The lowest band of a two-dimensional electron in a reversing magnetic field

H = −∂²/∂x² + (−i∂/∂y − A(x))² + V(x) acts in the continuum plane. The field B = A′ is −2 for x < 0, 0 for 0 < x < 1, −2 for 1 < x < 2.5 and 1 for x > 2.5, and A(0) = 0. V is 0.5 for 1 < x < 2.5, and otherwise 0. Enclose E, the bottom of the spectrum.

Bounds are rounded outwards (lower ones down, upper ones up), and the least values of G and the parabolas' minima are rounded down. Gaps come from the printed numbers.

Here A = −2x, 0, −2x + 2 and x − 5.5 in turn. For ψ = e^(iky)f(x), the potential for f is (A − k)² + V, with lowest level E(k). The commutator of the two velocities gives H ≥ −B + V ≥ −1. Dropping the field altogether gives 0.

From above, take f = −6 + 7x − x² on 1 < x < 6, and 0 elsewhere.
x | ∫f² | ∫f′² | ∫Af² | ∫A²f²
1 to 2.5 | 1359/80 | 39/2 | −2349/64 | 19197/224
2.5 to 6 | 20923/240 | 133/6 | −288463/1920 | 148519/480
The best k is ⟨A⟩ ≈ −1.79467, with energy 0.4000 + 3.7931 − 3.2208 + 0.0815 (the last from V), so E ≤ 1.054.

At k = −2, for any continuous F, expanding ∫(f′ + Ff)² ≥ 0 bounds E(k) by the least of G = F′ − F² + (A + 2)² + V.
x | F | G | least
below 0 | −2.26 + 1.8x | 0.6924 + 0.136x + 0.76x² | 0.686
0 to 0.5 | −2.26 + 1.8x | 0.6924 + 8.136x − 3.24x² | 0.692
0.5 to 1 | −1.08 − 0.56x | 2.2736 − 1.2096x − 0.3136x² | 0.750
1 to 1.5 | −2.4 + 0.76x | 11.5 − 12.352x + 3.4224x² | 0.672
1.5 to 2 | −2.76 + x | 9.8824 − 10.48x + 3x² | 0.729
2 to 2.5 | −2.28 + 0.76x | 12.0616 − 12.5344x + 3.4224x² | 0.682
2.5 to 3 | −1.58 + 0.48x | 10.2336 − 5.4832x + 0.7696x² | 0.710
3 to 3.5 | −2.3 + 0.72x | 7.68 − 3.688x + 0.4816x² | 0.671
3.5 to 4 | −2.72 + 0.84x | 5.6916 − 2.4304x + 0.2944x² | 0.680
4 to 4.5 | −2.72 + 0.84x | 5.6916 − 2.4304x + 0.2944x² | 0.675
4.5 to 5 | −2.54 + 0.8x | 6.5984 − 2.936x + 0.36x² | 0.676
above 5 | −3.54 + x | 0.7184 + 0.08x | 1.118
So E(−2) ≥ 0.671, against an uncertified estimate of 0.879.

Outside −7 ≤ k ≤ 4, |A − k| ≥ 4 for 0 ≤ x ≤ 2.5. Any zero of A − k then has 2.5 magnetic lengths of uniform field on each side. Cut out with Neumann ends, that oscillator starts above 0.98|B|, and the potential is higher everywhere else, so E(k) ≥ 0.98. In between, E(k) − k² is a minimum of functions linear in k, so it's concave and lies above its chords. Fine step potentials bound E(k) at each node:
k | E(k) ≥ | parabola below E back to the last node (rounded) | its minimum
−7 | 21.428 | – | –
−3 | 1.495 | k² + 5.0168k + 7.5453 | 1.495 at −3
−2 | 0.878 | k² + 4.3830k + 5.6440 | 0.841 at −2.19
−1.6 | 0.914 | k² + 3.6900k + 4.2580 | 0.853 at −1.85
−1 | 0.985 | k² + 2.718333k + 2.703333 | 0.855 at −1.36
−0.5 | 0.998 | k² + 1.5260k + 1.5110 | 0.928 at −0.76
0 | 0.999 | k² + 0.5020k + 0.9990 | 0.935 at −0.25
0.5 | 0.999 | k² − 0.5000k + 0.9990 | 0.936 at 0.25
1 | 0.999 | k² − 1.5000k + 1.4990 | 0.936 at 0.75
1.4 | 0.999 | k² − 2.4000k + 2.3990 | 0.959 at 1.20
1.8 | 0.999 | k² − 3.2000k + 3.5190 | 0.959 at 1.60
2.5 | 0.999 | k² − 4.3000k + 5.4990 | 0.876 at 2.15
3.2 | 0.999 | k² − 5.7000k + 8.9990 | 0.876 at 2.85
3.6 | 0.999 | k² − 6.8000k + 12.5190 | 0.959 at 3.40
4 | 0.999 | k² − 7.6000k + 15.3990 | 0.959 at 3.80
The weakest stretch, −3 to −2, gives E ≥ 0.841.

Finite elements at k = −1.967 give E ≤ 0.87840. Adding nodes where the bound is weakest, with each E(k) bounded to five places:
nodes | weakest k | lower | gap/max abs(B) | seconds
2 | −0.57 | −20 | 10 | 0.9
4 | 2.50 | −1.3 | 1.1 | 2
7 | 1.75 | 0.43 | 0.22 | 2
11 | −0.51 | 0.74 | 0.069 | 4
16 | −1.84 | 0.854 | 0.012 | 5
22 | 2.85 | 0.87746 | 4.7e-4 | 7
25 | −1.97 | 0.87825 | 7.5e-5 | 8
With 25 nodes, the parabolas stay above the unrounded upper bound outside [−2, −1.95], so any minimizing k lies there.

At k = −1.967, ⟨x⟩ ≈ 3.30, ⟨(A − k)²⟩ ≈ 0.408 and E″ ≈ 0.75, and the regions hold 5.0e-5, 0.0028, 0.1638 and 0.8333 of the state (uncertified). The band dips at least 0.121 below the bulk Landau level 1.